Temple's bound for H₈⁷⁺ as a piece of the diamond lattice

Nuclei 1–8, each of charge 1, are fixed at (0,2,3), (1,1,2), (1,3,0), (2,0,3), (2,2,1), (3,1,0), (3,3,2) and (4,4,1), in units of 2.5/√3. An electron in ℝ³, at distances r₁, …, r₈ from them, has H = −½Δ − 1/r₁ − … − 1/r₈ in atomic units. We enclose its ground energy E from a trial function's mean ⟨H⟩ and variance σ².

Bounds are rounded outwards (lower ones down, upper ones up), and gaps come from the printed numbers. Each basis's ⟨H⟩ and Eckart's numerator are rounded up, and ρ and Eckart's denominator down.

The point group Cs makes the sites within {1,4} and {3,6} equivalent. The distances, which the sums use unrounded, are
site | to 1 | to 2 | to 3 | to 4 | to 5 | to 6 | to 7 | to 8 | others' charge/distance, summed | ⟨H⟩ in its 1s orbital
1 | 0 | 2.5 | 4.79 | 4.08 | 4.08 | 6.29 | 4.79 | 7.07 | 1.61 | −2.10
2 | 2.5 | 0 | 4.08 | 2.5 | 2.5 | 4.08 | 4.08 | 6.29 | 2.09 | −2.56
3 | 4.79 | 4.08 | 0 | 6.29 | 2.5 | 4.08 | 4.08 | 4.79 | 1.71 | −2.20
5 | 4.08 | 2.5 | 2.5 | 4.08 | 0 | 2.5 | 2.5 | 4.08 | 2.33 | −2.80
7 | 4.79 | 4.08 | 4.08 | 4.79 | 2.5 | 4.08 | 0 | 2.5 | 1.95 | −2.43
8 | 7.07 | 6.29 | 4.79 | 7.07 | 4.08 | 4.79 | 2.5 | 0 | 1.50 | −1.99

The ground state has no node, so the group leaves it unchanged, and all trial functions below are invariant too. If ρ is at most the next level of that symmetry, then ⟨(H−E)(H−ρ)⟩ ≥ 0, so E ≥ ⟨H⟩ − σ²/(ρ − ⟨H⟩) once ⟨H⟩ < ρ. Birman–Schwinger with N Sturmian shells on each of the 8 sites and a bounded tail certifies these floors under the first three such levels:
N | lowest | second | third | time
2 | −5.57 | −5.57 | −5.56 | 80 ms
4 | −3.20 | −3.07 | −3.01 | 0.1 s
6 | −2.92 | −2.64 | −2.49 | 0.5 s
8 | −2.88 | −2.57 | −2.42 | 2.6 s
9 | −2.870 | −2.551 | −2.402 | 6.3 s
So take ρ = −2.56.

As a first trial function u, add up
e^(−rᵢ²) for i = 1,4;
4e^(−r₂²);
−e^(−0.12rᵢ²) + e^(−rᵢ²) for i = 3,6;
5e^(−0.12r₅²) + 10e^(−r₅²);
−e^(−0.12r₇²) + 2e^(−r₇²).
With T = −½Δ and V = T − H, normalized u has ⟨T⟩ = 0.514, ⟨V⟩ = 3.311, ‖Tu‖² = 0.856, 2⟨Tu,Vu⟩ = 4.494 and ⟨V²⟩ = 11.922. So ⟨H⟩ is in [−2.798, −2.797] and σ² = ‖Hu‖² − ⟨H⟩² ≈ 0.856 − 4.494 + 11.922 − 7.825, from unrounded integrals, is at most 0.460, which gives E ≥ −2.798 − 0.460/0.237 ≥ −4.74.

Now give each site Gaussians with exponents 0.025×2.5ʲ, j = 0–31 for s, 1–10 for p, 1–6 for d and 2–4 for f, and keep their combinations of that symmetry; the interval integrals take 58 s. Temple uses the Ritz vector, and Lehmann's bound is Temple's maximized over the basis, which grows in j or in angular momentum, whichever gives the smaller σ². The split is the percentage of σ² within 0.12 of a site, from 0.12 to 1.2, and beyond 1.2 (uncertified).
basis | size | ⟨H⟩ | σ² ≤ | split | Temple | Lehmann | its gap/(−E)
s, j≤3 | 24 | −2.798 | 0.359 | 38/53/9 | −4.31 | −4.18 | 48%
s, j≤6 | 42 | −2.849 | 0.236 | 82/15/3 | −3.67 | −3.54 | 24%
s, j≤10 | 66 | −2.850 | 0.0592 | 74/15/11 | −3.06 | −3.04 | 6.6%
s, j≤15 | 96 | −2.8507 | 0.0200 | 25/42/33 | −2.920 | −2.910 | 2.1%
sp, j≤15 | 236 | −2.8581 | 0.00589 | 78/13/9 | −2.878 | −2.877 | 0.66%
sp, j≤20 | 266 | −2.85819 | 0.00182 | 28/42/30 | −2.8643 | −2.8637 | 0.19%
spd, j≤20 | 398 | −2.85842 | 0.000743 | 63/23/14 | −2.8610 | −2.8607 | 0.080%
spd, j≤25 | 428 | −2.858429 | 0.000345 | 21/50/29 | −2.85959 | −2.85935 | 0.032%
spdf, j≤25 | 518 | −2.858461 | 6.86×10⁻⁵ | 73/16/11 | −2.85870 | −2.85867 | 0.0073%
spdf, j≤31 | 554 | −2.8584613 | 2.51×10⁻⁵ | 25/44/31 | −2.858546 | −2.858520 | 0.0021%
In the last row Temple's bound is 2.51×10⁻⁵/0.298 ≈ 8.4×10⁻⁵ under ⟨H⟩, and beats the Sturmian floor −2.870.

Raising the top exponent from 6.1 to 238 divides σ² by 4.0 and lifts Temple's bound by 0.61, while the unrounded ⟨H⟩ moves by 0.002. A missing cusp costs variance in proportion to (charge × ψ)² at the site. The best ψ has |ψ| = 0.036 at {1,4}, |ψ| = 0.23 at {2}, |ψ| = 0.086 at {3,6}, |ψ| = 0.54 at {5}, |ψ| = 0.15 at {7} and |ψ| = 0.020 at {8}, which, counting every site, predicts shares of <1%, 14%, 4%, 76%, 6% and <1% (rounded to total 100%); within 0.12 of the sites, the row s, j≤6 has 1%, 12%, 4%, 77%, 6% and <1%.

Leaving out some of the 554 functions moves the two unrounded bounds as follows:
left out | ⟨H⟩ rises by | Lehmann falls by
j>10 | 6.7×10⁻⁶ | 0.13
exponents up to 0.0625 | 1.0×10⁻⁷ | 1.9×10⁻⁶
p | 0.00061 | 0.010
d | 5.9×10⁻⁵ | 0.0012
f | 3.2×10⁻⁵ | 0.00069
those on {1,4} | 0.00040 | 0.0016
those on {2} | 0.0065 | 0.0078
those on {3,6} | 0.0021 | 0.015
those on {5} | 0.041 | 0.23
those on {7} | 0.0030 | 0.0093
those on {8} | 6.4×10⁻⁵ | 0.00059

The second level's floor from N = 4, −3.07, is under E itself and can't serve as ρ. With ρ = −2.64 from N = 6, Temple's last gap would be 0.00011 in place of 8.4×10⁻⁵. Lehmann's method with two levels under ρ = −2.41 gives E ≥ −2.858501. Its floor for the second level of this symmetry, with the second Ritz value, puts that level in [−2.53040, −2.53021], which is [0.32806, 0.32830] above E. By Eckart's inequality, at most (⟨H⟩ − E)/(ρ − E) ≤ 4.0×10⁻⁵/0.298 ≤ 0.00014 of the last Ritz vector's squared norm lies outside the true state. Altogether −2.858501 ≤ E ≤ −2.8584613.